Temple and Schur bounds for Cr₃Mn₂ as a square pyramid

Sites 1, 3, 5 are Cr³⁺ (s = 3/2); sites 2, 4 are Mn²⁺ (s = 5/2). H = Σ J Sᵢ·Sⱼ over 8 bonds (model values, cm⁻¹):
J = 20 on 1–5, 3–5
J = 16 on 2–5
J = 12 on 1–2, 1–4, 2–3, 3–4
J = 10 on 4–5
Bound E(S), the lowest energy of total spin S, and find the ground state's spin.

Bounds are rounded outwards (lower ones down, upper ones up), and the squared elements w and the terms of Schur's sum are rounded up. Errors and differences come from the printed numbers.

With S(…) summing spins, H is H₀ = 20 S(1,3)·S₅ + 12 S(1,3,5)·S(2,4) plus V = 4 S₂·S₅ − 2 S₄·S₅. If S(1,3), S(1,3,5) and S(2,4) have spins a, b and c, H₀ has Kambe's levels ε = −10 a(a+1) + 4 b(b+1) − 6 c(c+1) + 6 S(S+1) − 37.5. Piece by piece,
  4 S₂·S₅ ≥ −4×(3/2)×(5/2 + 1) = −21
  −2 S₄·S₅ ≥ −2×(5/2)×(3/2) = −7.5
So V ≥ −21 − 7.5 = −28.5.

By Weyl, a sector's nth level is at least its nth ε − 28.5; ρ is this bound for n = 2. Its first Kambe state has ⟨H⟩ = η ≥ E, where each bond of V adds J × projection factors × the dot product of the groups it joins. V's squared elements w to other states follow from 6j symbols, and only nonzero ones are listed. Temple gives E ≥ η − Σw/(ρ − η) if η < ρ. The Schur complement gives E ≥ L if L < ρ and Σ w/(ε − 28.5 − L) ≤ η − L.

S = 3/2, 43 multiplets: (a, b, c) = (3, 7/2, 5) at ε = −252, (3, 5/2, 4) at −220, (3, 9/2, 5) at −216, (3, 3/2, 3) at −192, …
  η = −252 + 4×(1/2)×(5/21)×(−21) − 2×(1/2)×(5/21)×(−21) = −257, and ρ = −248.5.
  To (3, 5/2, 4) at −220: w = (4 + 2)²×275/112 < 88.4
  To (3, 9/2, 5) at −216: w = (4 − 2)²×1/2 = 2
  To (3, 7/2, 4) at −192: w = (4 + 2)²×275/3024 < 3.274
  To (3, 9/2, 4) at −156: w = (4 + 2)²×1/432 < 0.08334
  Temple: E ≥ −257 − 93.75734/8.5 ≥ −268.04.
  Schur: L = −263.2 works, as 88.4/14.7 + 2/18.7 + 3.274/42.7 + 0.08334/78.7 ≤ 6.014 + 0.107 + 0.077 + 0.002 = 6.2 ≤ 6.2.

S = 5/2, 52 multiplets: (a, b, c) = (3, 5/2, 5) at ε = −250, (3, 7/2, 5) at −222, (3, 3/2, 4) at −210, (2, 5/2, 5) at −190, …
  η = −250 + 4×(1/2)×(1/35)×(−15) − 2×(1/2)×(1/35)×(−15) = −1753/7, between −250.429 and −250.428, and ρ = −250.5.
  To (3, 7/2, 5) at −222: w = (4 − 2)²×675/392 < 6.888
  To (3, 3/2, 4) at −210: w = (4 + 2)²×22/9 = 88
  To (3, 5/2, 4) at −190: w = (4 + 2)²×11/7056 < 0.05613
  To (3, 7/2, 4) at −162: w = (4 + 2)²×25/1176 < 0.7654
  Temple fails, as η ≥ ρ.
  Schur: L = −256.49 works, as 6.888/5.99 + 88/17.99 + 0.05613/37.99 + 0.7654/65.99 ≤ 1.15 + 4.892 + 0.002 + 0.012 = 6.056 ≤ 6.061.

S = 1/2, 24 multiplets: (a, b, c) = (3, 9/2, 5) at ε = −234, (3, 7/2, 4) at −210, (3, 5/2, 3) at −190, (3, 3/2, 2) at −174, …
  η = −234 + 4×(1/2)×(1/3)×(−27) − 2×(1/2)×(1/3)×(−27) = −243, and ρ = −238.5.
  To (3, 7/2, 4) at −210: w = (4 + 2)²×55/36 = 55
  To (3, 9/2, 4) at −174: w = (4 + 2)²×11/144 = 2.75
  Temple: E ≥ −243 − 57.75/4.5 ≥ −255.84.
  Schur: L = −248.54 works, as 55/10.04 + 2.75/46.04 ≤ 5.479 + 0.06 = 5.539 ≤ 5.54.

S = 7/2, 52 multiplets: (a, b, c) = (3, 3/2, 5) at ε = −228, (3, 5/2, 5) at −208, (3, 7/2, 5) at −180, (2, 3/2, 5) at −168, …
  η = −228 + 4×(1/2)×(−3/5)×(−9) − 2×(1/2)×(−3/5)×(−9) = −222.6, and ρ = −236.5.
  To (3, 5/2, 5) at −208: w = (4 − 2)²×84/25 = 13.44
  To (3, 3/2, 4) at −168: w = (4 + 2)²×231/400 = 20.79
  To (3, 5/2, 4) at −148: w = (4 + 2)²×7/75 = 3.36
  Temple fails, as η ≥ ρ.
  Schur: L = −237.45 works, as 13.44/0.95 + 20.79/40.95 + 3.36/60.95 ≤ 14.148 + 0.508 + 0.056 = 14.712 ≤ 14.85.

Diagonalization certifies −259.4798 ≤ E(3/2) ≤ −259.4797. Errors from that upper end, relative to η − E ≈ −257 + 259.4797 = 2.4797, with Schur and Ritz keeping the lowest Kambe states exactly:
  Weyl: ≥ −280.5 (848%)
  Temple: ≥ −268.04 (345%)
  1 state: ≥ −263.2 (150%), ≤ −257 (100%)
  2 states: ≥ −259.70 (8.9%), ≤ −259.27 (8.5%)
  3 states: ≥ −259.61 (5.3%), ≤ −259.32 (6.4%)
  6 states: ≥ −259.4809 (0.048%), ≤ −259.4765 (0.13%)
Second-order perturbation theory, −257 − 88.4/32 − 2/36 − 3.274/60 − 0.08334/96 ≈ −259.87, is too low by 16% of η − E.

For other spins Weyl gives E(9/2) ≥ −202.5 from (3, 3/2, 5), E(11/2) ≥ −136.5 from (3, 3/2, 5), E(13/2) ≥ −58.5 from (3, 3/2, 5), and no less for the rest. So S = 3/2 is lowest, by between −256.49 + 259.4797 = 2.9897 and −250.428 + 259.4798 = 9.0518 cm⁻¹.